Contact forces on a line: energy bounds for AAB, AAC and AABC with masses 3 : 3 : 1

Particles on a continuous line, at zero total momentum, have H = Σpᵢ²/2mᵢ − Σgᵢⱼ δ(xᵢ − xⱼ), with ħ = 1, masses m_A = 3, m_B = 3 and m_C = 1, and couplings g_AA = 1, g_AB = 2, g_AC = 2 and g_BC = 2. Like particles are bosons. Bound the bottom E of the spectrum of AAB, AAC and AABC, and test its stability.

Bounds given as decimals are rounded outwards (lower ones down, upper ones up), and decimal values of ε down. Percentages come from the printed numbers.

Pairs. If the kinetic energy is shared out as Σaᵢⱼpᵢⱼ², with pᵢⱼ conjugate to xᵢ − xⱼ, each attractive pair contributes at least −g²/4a. With μ the reduced mass, the naive a = 1/[2μ(N − 1)], for N particles, drops the pairs' overall motion, and Hall and Post's a = (mᵢ + mⱼ)/(2μΣm) does not. Their optimized version also mixes spectators' momenta into each pᵢⱼ (particles are numbered alphabetically). Percentages are gaps to the best upper bound, relative to its size.
For AAB, the attractive pairs AA and AB get a = (1/6, 1/6) and E ≥ −3/2 + 2 × (−6) = −27/2 (57%), or a = (2/9, 2/9) and E ≥ −9/8 + 2 × (−9/2) = −81/8 (18%). With p₁₂ = (p₁ − p₂)/2 and p₁₃ = (p₁ − p₃)/2 − (1/9)p₂, the shares can be a = (0.1397, 0.2592), rounded down, and E ≥ −9.506 (11%).
For AAC, the attractive pairs AA and AC get a = (1/6, 1/3) and E ≥ −3/2 + 2 × (−3) = −15/2 (48%), or a = (2/7, 8/21) and E ≥ −7/8 + 2 × (−21/8) = −49/8 (21%). With p₁₂ = (p₁ − p₂)/2 and p₁₃ = (p₁ − p₃)/2 + (1/9)p₂, the shares can be a = (0.19738, 0.44946), rounded down, and E ≥ −5.717 (13%).
For AABC, the attractive pairs AA, AB, AC and BC get a = (1/9, 1/9, 2/9, 2/9) and E ≥ −9/4 + 2 × (−9) + 2 × (−9/2) − 9/2 = −135/4 (85%), or a = (1/5, 1/5, 4/15, 4/15) and E ≥ −5/4 + 2 × (−5) + 2 × (−15/4) − 15/4 = −45/2 (23%). With p₁₂ = (p₁ − p₂)/2, p₁₃ = (p₁ − p₃)/2 − (5/56)p₂ − (1/28)p₄, p₁₄ = (p₁ − p₄)/2 + (17/100)p₂ + (1/5)p₃ and p₃₄ = (p₃ − p₄)/2 + (11/48)(p₁ + p₂), the shares can be a = (0.1176, 0.2194, 0.2904, 0.2874), rounded down, and E ≥ −21.61 (18%).

Orderings. Cut space into the orderings of the particles, and split each contact's g into shares y and y′ for the two orderings that meet there. In one ordering, give the particles numbers u that step up by y from left to right. Completing the squares |∂ᵢΨ + 2mᵢuᵢΨ|², with Σmu shifted to 0, absorbs those shares and leaves the energy ε = −2[Σmu² − (Σmu)²/Σm], so E ≥ min ε. One choice is y = g/2. Another is Barta's, 2mᵢuᵢ = −∂ᵢ ln ψ for ψ = exp(−Σκᵢⱼ|xᵢ − xⱼ|) with κ = μg, and then ε is ψ's local energy. Mirror images are counted together.
For AAB, κ = 3/2 (AA) and 3 (AB).
ordering | ε for y = g/2 | 2mu from ψ | its ε
AAB | −7 | −9/2, −3/2, 6 | −39/4
ABA | −12 | −9/2, 0, 9/2 | −27/4
Halving is limited by ABA, where u = (0, 1, 2) and E ≥ −2[15 − 9²/9] = −12 (40%). Barta's choice is limited by AAB, and gives E ≥ −39/4 (14%).
For AAC, κ = 3/2 (AA) and 3/2 (AC).
ordering | ε for y = g/2 | 2mu from ψ | its ε
AAC | −24/7 | −3, 0, 3 | −6
ACA | −12 | −3, 0, 3 | −3
Halving is limited by ACA, where u = (0, 1, 2) and E ≥ −2[13 − 7²/7] = −12 (137%). Barta's choice is limited by AAC, and gives E ≥ −6 (19%).
For AABC, κ = 3/2 (AA), 3 (AB), 3/2 (AC) and 3/2 (BC).
ordering | ε for y = g/2 | 2mu from ψ | its ε
AABC | −261/20 | −6, −3, 9/2, 9/2 | −21
AACB | −429/20 | −6, −3, 3/2, 15/2 | −18
ABAC | −96/5 | −6, −3/2, 3, 9/2 | −18
ABCA | −144/5 | −6, −3/2, 3/2, 6 | −27/2
ACAB | −144/5 | −6, −3/2, 0, 15/2 | −33/2
BAAC | −12 | −15/2, 0, 3, 9/2 | −21
Halving is limited by ABCA, where u = (0, 1, 2, 3) and E ≥ −2[34 − 14²/10] = −144/5 (58%). Barta's choice is limited by AABC, and gives E ≥ −21 (15%).

Best shares. Maximizing min ε, with y + y′ ≥ g at each contact, is a convex problem, whose solution is rounded here. The last column compares its multipliers with the orderings' probabilities in the best one-term trial state, each rounded so that they add up to 1. For AAB:
ordering | y | ε | probability
AAB | 0.5, 1.153 | −8.624 | 0.644 / 0.618
ABA | 0.847, 0.847 | −8.609 | 0.356 / 0.382
So E ≥ −8.624, and with six decimals in y, E ≥ −8.619 (0.40%, 0.04 s).
For AAC:
ordering | y | ε | probability
AAC | 0.5, 1.35 | −5.139 | 0.741 / 0.696
ACA | 0.65, 0.65 | −5.070 | 0.259 / 0.304
So E ≥ −5.139, and with six decimals in y, E ≥ −5.121 (1.2%, <0.01 s).
For AABC:
ordering | y | ε | probability
AABC | 0.5, 1.161, 1.368 | −18.31 | 0.208 / 0.196
AACB | 0.5, 1.155, 0.632 | −18.30 | 0.112 / 0.112
ABAC | 0.829, 0.839, 1.517 | −18.31 | 0.224 / 0.224
ABCA | 0.883, 1, 0.483 | −18.31 | 0.131 / 0.150
ACAB | 0.429, 0.845, 1.117 | −18.31 | 0.122 / 0.127
BAAC | 1.171, 0.5, 1.571 | −18.31 | 0.203 / 0.191
So E ≥ −18.31, and with six decimals in y, E ≥ −18.306 (0.34%, 0.03 s).

Upper bounds. The state exp(−Σ c × gap between neighbours) is continuous if each rate c depends only on the two groups that the gap separates, and an ordering then has weight Π1/c, as does its mirror image.
For AAB, ψ has c = 9/2 (A|AB) and 6 (B|AA), and the weighted mean of its ε gives E ≤ −171/20. Rates (4.7, 5.8) give −8.575, and a sum of six such terms gives −8.585 (0.2 s).
For AAC, ψ has c = 3 (A|AC) and 3 (C|AA), and the weighted mean of its ε gives E ≤ −5. Rates (3.2, 2.8) give −5.045, and a sum of six such terms gives −5.062 (0.2 s).
For AABC, ψ has c = 6 (A|ABC), 15/2 (B|AAC), 9/2 (C|AAB), 9 (AA|BC) and 15/2 (AB|AC), and the weighted mean of its ε gives E ≤ −18.13. Rates (6.3, 7.4, 4.2, 8.8, 7.7) give −18.217, and a sum of six such terms gives −18.244 (2.6 s).

Result. The same method bounds the fragments, whose energies are the break-up thresholds. For AAB, −8.619 ≤ E ≤ −8.585. The thresholds obey E(AB) ≥ −3 and E(AA) ≥ −3/4, so AAB is stable by at least 5.5. For AAC, −5.121 ≤ E ≤ −5.062. The thresholds obey E(AC) ≥ −3/2 and E(AA) ≥ −3/4, so AAC is stable by at least 3.5. For AABC, −18.306 ≤ E ≤ −18.244. The thresholds obey E(AAB) ≥ −8.619, E(ABC) ≥ −7.891, E(AAC) ≥ −5.121 and E(AC) + E(AB) ≥ −4.500, and the rest are no lower than the last, so AABC is stable by at least 9.6.